Freezing one spin at a time: a lower bound for a 16-site piece of the square lattice in the Hubbard model

The sites, with one orbital each, lie on a square grid:

         1
 2   3   4   5   6
 7   8   9      10  11
12  13  14      15  16

The 20 nearest-neighbour bonds are 2–3–4–5–6, 7–8–9, 10–11, 12–13–14, 15–16, 1–4, 2–7, 3–8, 4–9, 6–10, 7–12, 8–13, 9–14, 10–15 and 11–16. The Hamiltonian is H = −t Σ hᵢⱼ + U Σ nᵢ↑nᵢ↓, where hᵢⱼ = Σσ (c†ᵢσ cⱼσ + h.c.) hops along a bond. Here t = 1 and U = 1, so energies are in units of t.

We bound E₀, the lowest energy of this finite lattice model with 14 electrons, from below using only 16×16 matrices.

Bounds are rounded outwards (lower ones down, upper ones up), unless marked “about”. Gaps and percentages come from the printed numbers.

The one-electron levels are ±2.893, ±2.195, ±1.835, ±1.414, ±1.063, ±0.559 and 0 (four times), so 14 free electrons leave an open shell, with two in the four orbitals at 0. Minimizing the one-body part and the interaction separately gives about −19.92. From above, the best determinant found, which breaks spin symmetry with |n↑ − n↓| up to 0.54, gives −17.038 and a matrix-product state of bond dimension 200 gives E₀ ≤ −17.233, a correlation energy of 0.195.

Every multiplet has a state with seven electrons of each spin. Write H = H↑ + H↓, where H↑ has the up spins' one-body terms and half of the interaction. The down electrons don't move in H↑ (a Falicov–Kimball model), so its minimum is found by freezing them on seven sites, raising those by 0.5, and filling the lowest seven levels. H↓ has the same minimum. There are 11,440 patterns, in 4,680 symmetry classes, and all were bounded in interval arithmetic in 0.3 s. These are the lowest eight and the highest two. A bond is cut if just one of its ends holds a frozen electron.

frozen on | equivalent patterns | bonds cut | moving electrons there | energy ≥
{1, 2, 5, 8, 11, 14, 15} | 1 | 15 | 1.85 | −8.9395
{1, 2, 5, 10, 11, 14, 15} | 1 | 10 | 1.85 | −8.9275
{1, 2, 8, 10, 11, 14, 15} | 1 | 12 | 1.89 | −8.9262
{2, 5, 8, 10, 11, 14, 15} | 1 | 13 | 1.90 | −8.9231
{1, 2, 8, 11, 14, 15, 16} | 1 | 11 | 1.93 | −8.9169
{1, 2, 5, 8, 10, 11, 15} | 2 | 12 | 1.90 | −8.9147
{1, 2, 5, 11, 14, 15, 16} | 1 | 9 | 1.91 | −8.9133
{2, 5, 8, 11, 14, 15, 16} | 1 | 12 | 1.95 | −8.9114
{1, 4, 5, 6, 7, 10, 12} | 2 | 7 | not unique | −8.5252
{1, 4, 5, 6, 10, 12, 16} | 1 | 8 | not unique | −8.5051

With {1, 2, 5, 8, 11, 14, 15} frozen, the filled levels are −2.724, −2.010, −1.709, −1.186, −0.931, −0.380 and 0, and the next is 0.233. Before rounding, the filled levels add up to the table's first energy, so E₀ ≥ 2×(−8.9395) = −17.8790. That closes 76% of the distance from −19.92 to the upper bound and leaves 331% of the correlation energy.

Nothing yet makes the frozen and the moving electrons share one density, as the two spins do at Sᶻ = 0 in any multiplet. Adding Σ wᵢ(nᵢ↑ − nᵢ↓) to H↑ and subtracting it from H↓ leaves H unchanged, and keeps the halves mirror images. A moving electron now pays wᵢ and a frozen one −wᵢ. The table gives mean densities per spin and site for the pattern above, each rounded on its own, and tuned values of w, with w₁ = 0.

equivalent sites | frozen | moving | trial state | w
1 | 1 | 0.24 | 0.49 | 0
2, 14 | 1 | 0.28 | 0.34 | 0
3, 9 | 0 | 0.66 | 0.38 | 0.01
4 | 0 | 0.56 | 0.50 | 0.06
5 | 1 | 0.30 | 0.50 | 0.01
6 | 0 | 0.53 | 0.50 | 0.06
7, 13 | 0 | 0.65 | 0.38 | 0.01
8 | 1 | 0.31 | 0.34 | −0.01
10 | 0 | 0.44 | 0.50 | 0.01
11, 15 | 1 | 0.22 | 0.50 | −0.03
12 | 0 | 0.52 | 0.48 | 0.05
16 | 0 | 0.48 | 0.50 | 0

lowest patterns now | bonds cut | filled levels' sum ≥ | Σw over the pattern | energy ≥
{1, 2, 6, 11, 12, 14, 15} | 13 | −8.7484 | 0.05 | −8.7984
{2, 4, 6, 10, 12, 14, 16} | 15 | −8.6168 | 0.18 | −8.7968
{1, 2, 3, 5, 6, 9, 14} | 9 | −8.7066 | 0.09 | −8.7966
{1, 3, 6, 7, 9, 11, 15} | 16 | −8.7658 | 0.03 | −8.7958
{2, 3, 4, 10, 12, 14, 16} | 14 | −8.6656 | 0.13 | −8.7956
{1, 2, 3, 5, 9, 10, 14} | 12 | −8.7552 | 0.04 | −8.7952

So E₀ ≥ 2×(−8.7984) = −17.5968, and the gap shrinks by 44%, to 187% of the correlation energy. For other U and electron numbers N the same steps give:

U | N | a lowest pattern at w = 0 | bonds cut | E₀ ≥ | with tuned w | E₀ ≤ (determinant)
−4 | 14 | {3, 5, 7, 9, 10, 13, 16} | 19 | −39.381 | −39.204 | −36.277
0.5 | 14 | {1, 2, 5, 8, 11, 14, 15} | 15 | −18.850 | −18.694 | −18.470
2 | 14 | {1, 2, 5, 10, 11, 14, 15} | 10 | −16.197 | −15.800 | −14.308
4 | 14 | {1, 2, 8, 11, 12, 14, 15} | 15 | −13.954 | −13.296 | −10.220
8 | 14 | {1, 2, 5, 6, 11, 14, 15} | 11 | −11.605 | −10.757 | −6.970
16 | 14 | {1, 2, 6, 11, 14, 15, 16} | 9 | −9.926 | −9.178 | −5.481
1 | 8 | {1, 5, 6, 12} | 5 | −16.174 | −15.771 | −15.582
1 | 10 | {1, 8, 11, 12, 15} | 11 | −17.786 | −17.401 | −17.159
1 | 12 | {1, 2, 3, 11, 14, 15} | 10 | −18.241 | −17.906 | −17.596
1 | 16 | {2, 4, 6, 8, 11, 12, 14, 15} | 20 | −17.213 | −17.213 | −16.335
1 | 18 | {3, 4, 6, 7, 9, 10, 12, 13, 16} | 15 | −15.879 | −15.597 | −15.038
1 | 20 | {3, 4, 5, 6, 7, 8, 10, 12, 13, 16} | 10 | −14.241 | −13.906 | −13.596